Certifying the spin gap of a C₁₄H₁₂ hydrocarbon with two hexagons in the Hubbard model

The molecule is C₁₄H₁₂, with the SMILES C=Cc1cccc2cccc(C=C)c12. Its 14 carbons, numbered in that order, have one π orbital each, and the 15 bonds are 1–2–…–13, 3–14, 7–14 and 11–14. The Hamiltonian is H = −t Σ hᵢⱼ + U Σ nᵢ↑nᵢ↓, where hᵢⱼ = Σσ (c†ᵢσ cⱼσ + h.c.) hops along a bond. Here t = 1 and U = 2, so energies are in units of t.

For 14 π electrons in this finite lattice model, E(M) is the lowest energy with Sᶻ = M, that is, with total spin at least M. Is the ground state a singlet, and by what margin?

Bounds are rounded outwards (lower ones down, upper ones up). Gaps and percentages come from the rounded numbers.

The Hückel levels are ±2.416, ±1.802, ±1.600, ±1.247, ±1, ±0.776 and ±0.445, so 14 free electrons close a shell below a gap of 0.890. Atom by atom, the frontier orbitals are (0.37, 0.16, −0.30, −0.30, 0.16, 0.37, 0, −0.37, −0.16, 0.30, 0.30, −0.16, −0.37, 0) at −0.445 and (0.37, −0.16, −0.30, 0.30, 0.16, −0.37, 0, 0.37, −0.16, −0.30, 0.30, 0.16, −0.37, 0) at 0.445. Atoms 1, 3, 5, 7, 9, 11 and 13 form one sublattice, against seven in the other, so Lieb's theorem gives S = 0, but not the size of the gap.

Free electrons have −18.57 at M = 0 and −17.68 at M = 1. With the interaction, matrix-product states of bond dimension 200 give E(0) ≤ −12.600 and E(1) ≤ −11.915.

The trial states suggest Δ = E(1) − E(0) ≈ 0.685, but a positive lower bound on Δ needs a lower bound on E(1) above −12.600. We minimize ⟨H⟩ over moments for which ⟨A†B⟩ is a positive semidefinite matrix, and verify the dual solution in interval arithmetic. The sector enters as ⟨A†Z⟩ = 0 for Z = Σnᵢ − 14 and, for M = 1, the total Sᶻ − 1. Moments are averaged over particle–hole conjugation and the symmetry (1↔13, 2↔12, 3↔11, 4↔10, 5↔9, 6↔8). Rung 0 draws A and B from 1, cᵢσ, nᵢ, nᵢ↑nᵢ↓, cᵢ↑cᵢ↓ and the spins Sᵢ, and each later rung adds a family, all together with adjoints, spin-rotated images and i ↔ j.

rung | added | moments | seconds | E(0) ≥ | E(1) ≥ | Δ ≥ | Δ ≤
0 | – | 229 and 402 | 0.2 | −18.573 | −17.683 | −5.083 | 6.658
1 | nᵢ↓cᵢ↑ on the 14 atoms | 296 and 543 | 0.3 | −13.136 | −12.650 | −0.050 | 1.221
2 | Sᶻᵢcⱼ↑ + S⁻ᵢcⱼ↓ on the 15 bonds | 572 and 1131 | 1.9 | −12.838 | −12.262 | 0.338 | 0.923
3 | Sᶻᵢcₖ↑ + S⁻ᵢcₖ↓ on the 20 pairs i, k two bonds apart | 1248 and 2546 | 16 | −12.754 | −12.195 | 0.405 | 0.839
4 | nᵢcⱼ↑ on the 15 bonds | 1898 and 3927 | 47 | −12.740 | −12.154 | 0.446 | 0.825

Rung 2 is the first to prove Δ > 0, and the last bracket is 55% as wide as the expected gap. So the ground state is a singlet, and these bounds put every other spin at least 0.446 higher. The differences of each rung's two lower bounds, 0.486, 0.576, 0.559 and 0.586 from rung 1 on, are only estimates. At rung 2, a rotation-invariant mixture with only ⟨S²⟩ ≥ 2 has 572 moments and gives E(1) ≥ −12.838, a loss of 0.576.

Some uncertified moments at rung 4, beside the symmetry-averaged trial states', are:

moment | M = 0, optimum | M = 0, trial | M = 1, optimum | M = 1, trial
⟨Sᶻ₁⟩ | 0.000 | 0.000 | 0.164 | 0.170
⟨Sᶻ₂⟩ | 0.000 | 0.000 | 0.017 | −0.002
⟨Sᶻ₃⟩ | 0.000 | 0.000 | 0.075 | 0.092
⟨Sᶻ₄⟩ | 0.000 | 0.000 | 0.091 | 0.096
⟨Sᶻ₅⟩ | 0.000 | 0.000 | 0.011 | 0.000
⟨Sᶻ₆⟩ | 0.000 | 0.000 | 0.139 | 0.162
⟨Sᶻ₇⟩ | 0.000 | 0.000 | −0.012 | −0.027
⟨Sᶻ₁₄⟩ | 0.000 | 0.000 | 0.016 | −0.006
⟨h₁₂⟩ | 1.622 | 1.649 | 1.358 | 1.398
⟨h₂₃⟩ | 0.815 | 0.783 | 1.011 | 1.001
⟨h₃₄⟩ | 1.223 | 1.257 | 0.958 | 0.903
⟨h₃,₁₄⟩ | 0.999 | 0.994 | 0.969 | 0.991
⟨h₄₅⟩ | 1.180 | 1.172 | 1.299 | 1.363
⟨h₅₆⟩ | 1.323 | 1.353 | 1.140 | 1.104
⟨h₆₇⟩ | 1.053 | 1.044 | 1.036 | 1.048
⟨h₇,₁₄⟩ | 1.019 | 1.047 | 1.022 | 1.017

For other values of U the first rungs give these lower bounds on Δ.

U | E(0) ≤ | E(1) ≤ | difference | rung 1 | rung 2 | rung 3
1 | −15.328 | −14.531 | 0.797 | 0.500 | 0.646 | 0.681
4 | −8.626 | −8.179 | 0.447 | −0.873 | −0.215 | −0.027
8 | −4.865 | −4.659 | 0.206 | −1.156 | −0.494 | −0.188
16 | −2.525 | −2.424 | 0.101 | −0.792 | −0.344 | −0.095